A bound from hypervirial identities for a quadratic-plus-quartic potential in four dimensions

(a) A particle in four dimensions has H = −∇² + V with V = 9r⁴ − 2r² (ħ²/2m = 1). E₀ is its lowest energy. Bound E₀ from below using only the relations between the moments of an eigenstate.
(b) As in (a), with V = 9r⁴ − 4r².
(c) As in (a), with V = 9r⁴ − 9r².

Bounds are rounded outwards (lower ones down, upper ones up). Gaps and percentages come from the rounded numbers as printed.

(a) The ground state has no node, so work among radial states. Here ∇²ψ = ψ″ + 3ψ′/r, with weight r³.

In an eigenstate the commutator of H with rⁿ⁺¹ d/dr averages to zero. Eliminating ψ′² by the equation of motion leaves E⟨rⁿ⟩ = ⟨rⁿV + rⁿ⁺¹V′/(2n + 2)⟩ − (n(n − 2)(n + 2)/(4(n + 1)))⟨rⁿ⁻²⟩. A combination of these reads E⟨w⟩ = ⟨wU⟩, and if its weight w(r) is positive then E ≥ inf U.

Here
  n = 2: E⟨r²⟩ = ⟨15r⁶ − 8r⁴/3⟩
  n = 4: E⟨r⁴⟩ = ⟨63r⁸/5 − 12r⁶/5 − 12r²/5⟩
  n = 6: E⟨r⁶⟩ = ⟨81r¹⁰/7 − 16r⁸/7 − 48r⁴/7⟩
The weight w = r⁶ − 5r⁴/3 + r² = r²(r² − 1)² + r⁴/3 gives wU = 81r¹⁰/7 − 163r⁸/7 + 19r⁶ − 200r⁴/21 + 4r², and
  (3r⁴ − 5r² + 3)(U − 15/4) = 243r⁸/7 − 489r⁶/7 + 183r⁴/4 − 275r²/28 + 3/4 = (r² − 1/6)²[(243/7)(r² − 68/81)² + 337/378] + r²/4 + 23/504 ≥ 0
so E₀ ≥ 15/4 = 3.75.

Upper bound. The mean energy of any trial state is at least E₀. The state ψ = e^(−ar²/2) has ⟨rⁿ⁺²⟩/⟨rⁿ⟩ = (n + 4)/(2a), and kinetic energy 2a. So ⟨H⟩ = 2a + 54/a² − 4/a, which has a minimum near a = 3.60, and a = 7/2 gives E₀ ≤ 7 + 216/49 − 8/7 = 503/49 < 10.27.

So 3.75 ≤ E₀ ≤ 10.27, a gap of 64% of the zero-point energy (10.2). Numerically (uncertified) E₀ ≈ 10.108. On the same scale the lower bound misses it by 62%, and the upper by 1.6%.

(b) Here
  n = 2: E⟨r²⟩ = ⟨15r⁶ − 16r⁴/3⟩
  n = 4: E⟨r⁴⟩ = ⟨63r⁸/5 − 24r⁶/5 − 12r²/5⟩
  n = 6: E⟨r⁶⟩ = ⟨81r¹⁰/7 − 32r⁸/7 − 48r⁴/7⟩
The weight w = r⁶ − 9r⁴/4 + 3r²/2 = r²(r² − 9/8)² + 15r²/64 gives wU = 81r¹⁰/7 − 4609r⁸/140 + 333r⁶/10 − 104r⁴/7 + 27r²/5, and
  (4r⁴ − 9r² + 6)(U − 16/5) = 324r⁸/7 − 4609r⁶/35 + 602r⁴/5 − 1072r²/35 + 12/5 = (r² − 1/6)²[(324/7)(r² − 13/10)² + 143r²/35 + 73/525] + 2(r² − 1/3)² + 23r²/420 + 1/945 ≥ 0
so E₀ ≥ 16/5 = 3.2.

Upper bound. The state ψ = e^(−ar²/2) has ⟨rⁿ⁺²⟩/⟨rⁿ⟩ = (n + 4)/(2a), and kinetic energy 2a. So ⟨H⟩ = 2a + 54/a² − 8/a, which has a minimum near a = 3.43, and a = 7/2 gives E₀ ≤ 7 + 216/49 − 16/7 = 447/49 < 9.13.

So 3.20 ≤ E₀ ≤ 9.13, a gap of 63% of the zero-point energy (9.38). Numerically (uncertified) E₀ ≈ 8.934. On the same scale the lower bound misses it by 61%, and the upper by 2.1%.

(c) Here
  n = 2: E⟨r²⟩ = ⟨15r⁶ − 12r⁴⟩
  n = 4: E⟨r⁴⟩ = ⟨63r⁸/5 − 54r⁶/5 − 12r²/5⟩
  n = 6: E⟨r⁶⟩ = ⟨81r¹⁰/7 − 72r⁸/7 − 48r⁴/7⟩
The weight w = r⁶ − 3r⁴ + 7r²/3 = r²(r² − 3/2)² + r²/12 gives wU = 81r¹⁰/7 − 1683r⁸/35 + 337r⁶/5 − 244r⁴/7 + 36r²/5, and
  (3r⁴ − 9r² + 7)(U − 4/5) = 243r⁸/7 − 5049r⁶/35 + 999r⁴/5 − 3408r²/35 + 16 = (243/7)(r⁴ − 187r²/90 + 2/3)² + (63/100)(r² − 20/21)² + 528r⁴/175 ≥ 0
so E₀ ≥ 4/5 = 0.8.

Upper bound. The state ψ = e^(−ar²/2) has ⟨rⁿ⁺²⟩/⟨rⁿ⟩ = (n + 4)/(2a), and kinetic energy 2a. So ⟨H⟩ = 2a + 54/a² − 18/a, which has a minimum near a = 3.00, and a = 3 gives E₀ ≤ 6 + 6 − 6 = 6.

A more flexible state does better. Take ψ = (1 + 5r²/2)φ with φ = e^(−9r²/4), so that ψ′/φ = r/2 − 45r³/4. Averaging over the normalized φ², ⟨rⁿ⁺²⟩/⟨rⁿ⟩ = (n + 4)/9, so ⟨r²⟩ = 4/9, ⟨r⁴⟩ = 8/27, ⟨r⁶⟩ = 64/243 and ⟨r⁸⟩ = 640/2187. Then
  norm = ⟨25r⁴/4 + 5r² + 1⟩ = 50/27 + 20/9 + 1 = 137/27
  kinetic = ⟨2025r⁶/16 − 45r⁴/4 + r²/4⟩ = 100/3 − 10/3 + 1/9 = 271/9
  potential = ⟨225r⁸/4 − 45r⁶/4 − 36r⁴ − 9r²⟩ = 4000/243 − 80/27 − 32/3 − 4 = −284/243
and E₀ ≤ (271/9 − 284/243)/(137/27) = 7033/1233 < 5.704.

So 0.800 ≤ E₀ ≤ 5.704, a gap of 62% of the zero-point energy (7.92). Numerically (uncertified) E₀ ≈ 5.6704. On the same scale the lower bound misses it by 61%, and the upper bounds 6.000 and 5.704 by 4.2% and 0.42%.